A ground-state bootstrap for a spin-½ chain with XIX, YZY and Z terms

Each site n ∈ ℤ has a spin ½, with Pauli matrices Xₙ, Yₙ, Zₙ, and

H = Σₙ [XₙXₙ₊₂ + 2 YₙZₙ₊₁Yₙ₊₂ − Zₙ].

Without a trial state, bound ⟨XₙXₙ₊₂⟩ and the energy per site, e, in every translation-invariant ground state.

Bounds are rounded outwards (lower ones down, upper ones up). Widths and percentages come from the printed bounds.

A ground state is stationary and no local operator A can lower its energy, so ⟨[H, A]⟩ = 0 and ⟨A†[H, A]⟩ ≥ 0. Here

[H, Xₙ] = 2i(−Yₙ − 2Yₙ₋₂Zₙ₋₁Zₙ + 2Yₙ₋₁YₙYₙ₊₁ − 2ZₙZₙ₊₁Yₙ₊₂),
[H, Yₙ] = 2i(Xₙ + Xₙ₋₂Zₙ + ZₙXₙ₊₂ − 2Yₙ₋₁XₙYₙ₊₁),
[H, Zₙ] = 2i(−Xₙ₋₂Yₙ − YₙXₙ₊₂ + 2Yₙ₋₂Zₙ₋₁Xₙ + 2XₙZₙ₊₁Yₙ₊₂).

A semidefinite program over locally translation-invariant density matrices on four spins gives only ⟨XₙXₙ₊₂⟩ ≤ 1. Each line adds one equation, or the real part of one inequality, rescaled and with its strings translated to the origin. It was picked for its gain and brevity, from up to 12 violated ones tried at that step. Its value at the previous optimum and the program's new bound follow.
- A = Y₁Z₂: ⟨Z₁ − 4X₁X₃ − 2Y₁Z₂Y₃⟩ ≥ 0 (was −4.00), and now ⟨XₙXₙ₊₂⟩ ≤ 0.546.
- A = Y₂ + 2Z₁Y₂: ⟨5Z₁ + 4Z₁Z₂ − 18X₁X₃ − 4X₁Z₂X₃ − 10Y₁Z₂Y₃ − 4Z₁X₂X₄⟩ ≥ 0 (was −4.52), and now ⟨XₙXₙ₊₂⟩ ≤ 0.489.
- A = X₁Z₂ + 3iY₁Z₂: ⟨5Z₁ − 19X₁X₃ + 3X₁Z₂X₃ − 12Y₁Z₂Y₃ + 3Z₁X₂X₄ + 6Z₁Y₂Z₃Y₄⟩ ≥ 3 (was 1.36), and now ⟨XₙXₙ₊₂⟩ ≤ 0.468.
- A = Y₁ + 3Y₁Z₂: ⟨5Z₁ + 3Z₁Z₂ − 19X₁X₃ − 3X₁Z₂X₃ − 10Y₁Z₂Y₃ − 3X₁X₃Z₄⟩ ≥ 0 (was −0.11), and now ⟨XₙXₙ₊₂⟩ ≤ 0.466.

Starting afresh from e ≤ 2.733:
- A = X₁X₂ + 2iX₁Y₂ − 2Y₁Y₂: ⟨13Z₁ − 6Z₁Z₂ − 12X₁X₃ + 8Y₁Y₃ + 4X₁Z₂X₃ − 18Y₁Z₂Y₃ + 4Z₁X₂X₄ + 4Y₁Z₂Y₃Z₄⟩ ≥ 6 (was −43.14), and now e ≤ 0.672.
- A = 2Z₁ + Z₂ + 2Z₁Z₂: ⟨13X₁X₃ + 12Y₁Y₃ + 6X₁Z₂X₃ + 26Y₁Z₂Y₃ + 2Z₁X₂X₄ + 4X₁X₃Z₄ + 8Y₁Z₂Y₃Z₄ + 4Z₁Y₂Z₃Y₄⟩ ≤ 0 (was 31.37), and now e ≤ 0.058.
- A = X₂ + iY₂ + iZ₁Y₂: ⟨Z₁ + 2Z₁Z₂ − 6X₁X₃ + 4Y₁Y₃ − 2X₁Z₂X₃ − 10Y₁Z₂Y₃ − 2Z₁X₂X₄⟩ ≥ 2 (was −1.80), and now e ≤ −0.029.
The short conditions tried left ⟨XₙXₙ₊₂⟩ ≥ −1 almost or wholly unchanged.

The state may be averaged over complex conjugation and over the Pauli strings that commute with H, which settles many equations. With the remaining ones that fit the window (for single strings A within it), and the inequalities of all A on k adjacent spins, the bounds are as follows. Widths are those of e, relative to the estimate |e| ≈ 2.18719 from the trial state below.

spins | k | equations | ⟨XₙXₙ₊₂⟩ | e | width / |e| | time
3 | 1 | 0 | −1 to 0.926 | −3.071 to 0.201 | 150% | 0.05 s
4 | 2 | 0 | −0.997 to 0.423 | −2.453 to −0.333 | 97% | 0.05 s
5 | 3 | 4 | −0.865 to 0.042 | −2.277 to −1.164 | 51% | 0.3 s
6 | 4 | 20 | −0.605 to −0.034 | −2.229 to −1.693 | 25% | 5 s

A matrix-product state of bond dimension 32 has ⟨XₙXₙ₊₂⟩ = −0.1307 and proves e ≤ −2.18719. On six spins:

conditions | ⟨XₙXₙ₊₂⟩
equations only | −0.876 to 0.884
equations, k = 1 | −0.875 to 0.426
equations, k = 2 | −0.875 to 0.291
equations, k = 3 | −0.752 to 0.011
equations, k = 4 | −0.605 to −0.034
e ≤ −2.18719 only | −0.462 to −0.080
equations, k = 4, e ≤ −2.18719 | −0.314 to −0.111

The interval from commutators, of width 0.571, is 1.5 times wider than the one from the trial energy, of width 0.382. On six spins positivity alone gives e ≥ −2.229, and commutators add nothing to these digits. Without a trial state, the best bounds are −0.605 ≤ ⟨XₙXₙ₊₂⟩ ≤ −0.034 and −2.229 ≤ e ≤ −1.693. They come from the first table's row for six spins. The programs' certificates are not printed.